Rydberg blockade on a king's graph with vacancies (21 atoms), at detuning Δ = 0.5

21 atoms sit on a square grid of spacing 1 (dots are empty):
  1  2  3  4  5
  6  7  .  8  9
 10  . 11 12 13
 14 15 16 17 18
  .  . 19 20 21
A radius of 1.6 blockades 50 pairs. No such pair may be doubly excited. In units of half the Rabi frequency, H = −Σ σˣᵢ − Δk on the allowed configurations, where k counts excited atoms and Δ = 0.5. Bound the lowest energy E₀.

Bounds, including those on Hψ/ψ, ⟨k⟩ and the cliques' levels, are rounded outwards (lower ones down, upper ones up). Widths come from the printed bounds.

Keeping the blockade only inside the cliques {1,2,6,7}, {3}, {4,5,8,9}, {10,14,15}, {11,12,16,17}, {13}, {18,20,21}, {19} enlarges the space, which can only lower the energy. Each clique is then a superatom whose drive grows as √size, with lowest level −(0.5 + √(0.25 + 4×4))/2 > −2.266, −(0.5 + √(0.25 + 4×3))/2 = −2 and −(0.5 + √(0.25 + 4×1))/2 > −1.281, so E₀ ≥ −3×2.266 − 2×2 − 3×1.281 = −14.641.

Off-diagonal elements are ≤ 0, so E₀ ≥ min Hψ/ψ for any ψ > 0 (Barta). The N(k) configurations with k excitations leave at most F(k) atoms free to be excited. Take ψ = 0.72ᵏ. Then Hψ/ψ (last column) is lowest for an excited set that leaves the most free:
k | N | such a set | its free atoms | F | −k/0.72 − 0.5k − 0.72F ≥
0 | 1 | {} | {1…21} | 21 | −15.12
1 | 21 | {14} | {1…9,11,12,13,16…21} | 18 | −14.85
2 | 160 | {1,3} | {5,9…21} | 14 | −13.86
3 | 556 | {1,3,5} | {10…21} | 12 | −14.31
4 | 913 | {1,3,5,10} | {11,12,13,16…21} | 9 | −14.04
5 | 695 | {1,3,5,13,21} | {10,11,14,15,16,19} | 6 | −13.77
6 | 260 | {3,5,11,13,19,21} | {1,6,10,14} | 4 | −14.22
7 | 47 | {1,3,5,11,13,19,21} | {10,14} | 2 | −14.67
8 | 3 | {1,3,5,10,11,13,19,21} | {} | 0 | −15.12
So this ψ gives E₀ ≥ −15.12. From above, ψ = 0.65ᵏ weights the rows by N×0.4225ᵏ ≈ 1, 8.87, 28.6, 41.9, 29.1, 9.36, 1.48, 0.113, 0.00305. The unrounded weights give ⟨k⟩ ≥ 3.028, so E₀ ≤ −(0.5 + 2/0.65)⟨k⟩ ≤ −10.83.

Now let ψ be any function of k. Barta gives E₀ ≥ −14.08 if every ratio r(k) = ψ(k+1)/ψ(k) has F(k)r(k) ≤ 14.08 − 0.5k − k/r(k−1). Rounding each down:
  r(0) = 14.08/21 → 0.6704
  r(1) = (14.08 − 0.5 − 1/0.6704)/18 → 0.6715
  r(2) = (14.08 − 1 − 2/0.6715)/14 → 0.7215
  r(3) = (14.08 − 1.5 − 3/0.7215)/12 → 0.7018
  r(4) = (14.08 − 2 − 4/0.7018)/9 → 0.7089
  r(5) = (14.08 − 2.5 − 5/0.7089)/6 → 0.7544
  r(6) = (14.08 − 3 − 6/0.7544)/4 → 0.7816
  r(7) = (14.08 − 3.5 − 7/0.7816)/2 → 0.812
and finally 14.08 − 4 − 8/0.812 ≈ 0.23 ≥ 0. This is a tridiagonal eigenproblem with squared off-diagonals (k+1)F(k) = 21, 36, 42, 48, 45, 36, 28, 16. Rayleigh's upper bound replaces F(k) by its mean (k+1)N(k+1)/N(k), giving 21, 2²×160/21 ≈ 30.5, 3²×556/160 ≈ 31.3, 4²×913/556 ≈ 26.3, 5²×695/913 ≈ 19.0, 6²×260/695 ≈ 13.5, 7²×47/260 ≈ 8.86, 8²×3/47 ≈ 4.09.

Barta's and Rayleigh's bounds, each optimized separately, with parameters counted after symmetry and widths relative to the 7.6094 that driving provably gains below −4:
  ψ(k), from the two tridiagonal eigenvalues (8 parameters): [−14.0779, −10.9027], 42%
  a factor per excited atom (21 parameters, 0.1 s): [−13.2569, −11.5652], 22%
  × a function of k (28 parameters, 0.1 s): [−12.6254, −11.5771], 14%
  × a factor per free atom (45 parameters, 0.7 s): [−11.8390, −11.6063], 3.1%
  × pair factors at distance 2 in the blockade graph (98 parameters, 6 s): [−11.7169, −11.6079], 1.4%
  eigenvector (all 2656 configurations): [−11.6095, −11.6094]

Eigenvectors also give E₀ ≥ −10.6945 at Δ = 0.25 and −12.6671 at 0.75. By concavity in Δ, the ground state's ⟨k⟩ lies between 4(11.6094 − 10.6945) = 3.6596 and 4(12.6671 − 11.6094) = 4.2308.